A lower bound worked in full for FSO⁺, (4e, 3o)

The model geometry is Cs, with these bond lengths in Å: S–O 1.41; S–F 1.54. Angle: F–S–O 111°. H is the Coulomb Hamiltonian of 4 electrons in the 3 natural orbitals of a ¹A′ CASSCF/def2-SVP solution, with 14 inner orbitals (13 a′, 1 a″) kept full.

Orbitals (Cs labels; main atomic weights):
1 (a″): F 2pπ
2 (a″): π(S–O); O 2p 59%, S 3p 36%
3 (a″): π*(S–O); S 3p 55%, O 2p 40%

With E_pq = Σ_σ a†_pσ a_qσ, and leaving out the constant energy of the nuclei and inner orbitals, H = Σ h_pq E_pq + ½ Σ (pq|rs)(E_pq E_rs − δ_qr E_ps). The integrals below, rounded to whole millihartrees (mEh), define this finite model, whose lower bounds say nothing about the continuum. Those not related to them by permutation symmetry are zero.
h₁₁ = −2384, h₂₂ = −1979, h₃₃ = −1677, h₁₂ = 15, h₁₃ = 56, h₂₃ = 17
(11|11) = 825, (22|22) = 539, (33|33) = 529, (11|22) = 270, (11|33) = 297, (22|33) = 520
(12|12) = 18, (13|13) = 29, (23|23) = 177
(11|12) = −79, (11|13) = −99, (11|23) = 61, (12|13) = 23, (12|22) = 21, (12|23) = 4, (12|33) = 21, (13|22) = 24, (13|23) = 6, (13|33) = 25, (22|23) = −110, (23|33) = −87

Enclose its lowest singlet energy E by a trial state and a certificate short enough to check.

Energy bounds are rounded outwards (lower ones down, upper ones up), and floors on eigenvalues are rounded down. Gaps come from the printed energies.

The determinant Φ with occupations |220⟩ has E₀ = 2h₁₁ + 2h₂₂ + (11|11) + (22|22) + 4(11|22) − 2(12|12) = −6318. These orthogonal functions have its spin:
E₃₂²Φ/2, with coupling to Φ (23|23) = 177, lies −2h₂₂ + 2h₃₃ − (22|22) + (33|33) − 4(11|22) + 4(11|33) + 2(12|12) − 2(13|13) = 680 above it
On Φ and these, H − E₀ has the lower triangle [0; 177, 680]. The coefficients 1, −0.24 give E ≤ −6318 − 45.792/1.0576 ≤ −6361.29. Full CI, which is numerically exact, gives E ≤ −6361.625, so the correlation energy E₀ − E is 43.625 mEh.

On 4 electrons, H is a sum over pairs of K = (h + h′)/3 + v, where h and h′ act on the pair's two electrons and v is their repulsion. A singlet has on average 3 singlet and 3 triplet pairs. Each costs at least K's lowest eigenvalue for its spin (the D condition). The normalized pair 11 has 2×(−2384)/3 + 825 = −764.3, and 12 has (−2384 − 1979)/3 + 270 ± 18. Here are K's blocks, as rounded lower triangles, each with a floor on its eigenvalues that was proved by exact elimination.
Singlet 11, 12, 13, 22, 23, 33: [−764.3; −104.7, −1166.3; −113.6, 89.7, −1027.7; 18.0, 36.8, 5.7, −780.3; 32.5, 46.7, 32.0, −147.5, −521.7; 29.0, 8.5, 61.8, 177.0, −115.0, −589.0] ≥ −1222.6
Triplet 12, 13, 23: [−1202.3; 43.7, −1085.7; −38.7, 20.0, −875.7] ≥ −1222.3
So E ≥ −3×1222.6 − 3×1222.3 = −7334.7, a gap of 2231% of the correlation energy.

Holes give the Q condition. The full shell has the Fock elements F₁₁ = −2384 + 825 + 2×270 − 18 + 2×297 − 29 = −472, F₂₂ = −1979 + 539 + 2×270 − 18 + 2×520 − 177 = −55, F₃₃ = −1677 + 529 + 2×297 − 29 + 2×520 − 177 = 280, F₁₂ = −7, F₁₃ = 26 and F₂₃ = −81, and the energy tr(h + F) = −6287. Its 2 holes have −F for h and the same repulsion, and form one singlet pair.
Singlet 11, 12, 13, 22, 23, 33: [1769.00; −101.82, 815.00; −176.78, 165.00, 518.00; 18.00, 39.60, 5.66, 649.00; 32.53, 2.00, 34.00, −41.01, 472.00; 29.00, 8.49, −1.41, 177.00, −8.49, −31.00] ≥ −74.63
So E ≥ −6287 − 74.63 = −6361.63, which is exact but for rounding, since any state of one pair is allowed.